Quantum Max Cut on a polyhedron of 6 triangles, 3 quadrilaterals and 1 hexagon, with weights

On 10 qubits, hᵢⱼ = (1 − SWAPᵢⱼ)/2 projects on a singlet. Bound the top eigenvalue λ of Σ w hᵢⱼ over the 18 edges:
w = 2 on 1–2, 1–6, 1–10, 3–9, 4–5, 7–8
w = 1 on 2–3, 2–4, 2–6, 2–10, 3–4, 5–6, 5–7, 6–7, 6–10, 8–9, 8–10, 9–10

Bounds are rounded outwards (lower ones down, upper ones up). Percentages come from the printed bounds, and the share of λ that the matching achieves is rounded down.

Any state's score bounds λ from below. A maximum cut, {1,4,7,9,10} | {2,3,5,6,8}, misses 1–10, 2–3, 2–6, 5–6, 9–10, and scores 18/2 as a product state. Singlets on the matching 1–10, 2–6, 3–9, 4–5, 7–8 leave 1/4 on the other edges, and score 9 + 15/4 = 12.75.

From above, a star of d edges has Σh ≤ (d+1)/2, so the positive parts of 2⟨h⟩ − 1 form a fractional matching. Its dual, yᵢ + yⱼ ≥ w with y = 3/2 on {1,5,8,9} and 1/2 on {2,3,4,6,7,10}, gives λ ≤ (24 + 9)/2 = 16.5.

Squares of Hermitian operators are nonnegative, and expand by h² = h and {hᵢⱼ, hᵢₖ} = (hᵢⱼ + hᵢₖ − hⱼₖ)/2. Images are under the 6 symmetries generated by (3 4)(5 9)(6 10)(7 8) and (2 6 10)(3 5 8)(4 7 9).
  (3 − 2(h₁,₂ + h₁,₆ + h₁,₁₀))² = 9 − 4(h₁,₂ + h₁,₆ + h₁,₁₀) − 2(h₂,₆ + h₂,₁₀ + h₆,₁₀), weight 15
  (7 − 4h₂,₃ − 2h₃,₄ − 5h₃,₉)² = 49 − 26h₂,₃ − 15h₃,₄ − 30h₃,₉ − 4h₂,₄ − 10h₂,₉ − 5h₄,₉, weight 1, 6 images
The weighted sum is ≥ 0, with constant 15×9 + 6×49 = 429. Dropping non-edges, each coefficient of −h should reach 30w:
  1–2, 1–6, 1–10: 15×4 = 60
  2–3, 2–4, 5–6, 6–7, 8–10, 9–10: 26 + 4 = 30
  2–6, 2–10, 6–10: 15×2 = 30
  3–4, 5–7, 8–9: 2×15 = 30
  3–9, 4–5, 7–8: 2×30 = 60
So λ ≤ 429/30 = 14.3.

Diagonalization certifies 13.38173 ≤ λ ≤ 13.38174. Measured from the lower end, the stars are 23% off and these squares 6.9%. At level k of a hierarchy, a semidefinite program finds the best sum of squares of degree-k polynomials in Paulis or swaps:
  Pauli level 1 (10 moments): λ ≤ 16.2273, 21% off
  swap level 1 (126 moments): λ ≤ 13.6051, 1.7% off
  Pauli level 2 (126 moments, 0.1 s): λ ≤ 13.4508, 0.52% off
  swap level 1 plus products of two edges (532 moments, 1 s): λ ≤ 13.38174, <0.001% off

Uncertified ⟨h⟩ at swap level 1 (in brackets, one of several top eigenstates, symmetrized), for one edge of each symmetry class: 0.55 (0.51) on 1–2, 0.46 (0.41) on 2–3, 0.38 (0.44) on 2–6, 0.38 (0.33) on 3–4, 0.88 (0.93) on 3–9. The relaxation puts 4.005 on the 10 pairs within {1,2,3,9,10}, where a total spin ≥ 1/2 allows (5 − 1)(5 + 3)/8 = 4. That constraint with its symmetry images gains almost nothing.

Total spin 5 scores 0. For each lower total spin S, the top eigenvalue, and its bound from swap level 1 with ⟨hS²⟩ = S(S+1)⟨h⟩ imposed:
  S = 4, irrep [9,1], dimension 10 − 1 = 9: x/2 ≈ 4.351, where x² − 11x + 20 = 0; bound 4.382
  S = 3, irrep [8,2], dimension 45 − 10 = 35: x/2 ≈ 7.756, where x⁴ − 45x³ + 742x² − 5314x + 13954 = 0; bound 8.186
  S = 2, irrep [7,3], dimension 120 − 45 = 75: 10.675; bound 11.159
  S = 1, irrep [6,4], dimension 210 − 120 = 90: 12.710; bound 12.895
  S = 0, irrep [5,5], dimension 252 − 210 = 42: 13.382; bound 13.599
Only S = 0 has a bound reaching λ.

By the printed squares alone, the matching achieves 12.75/14.3 ≥ 89.1% of λ.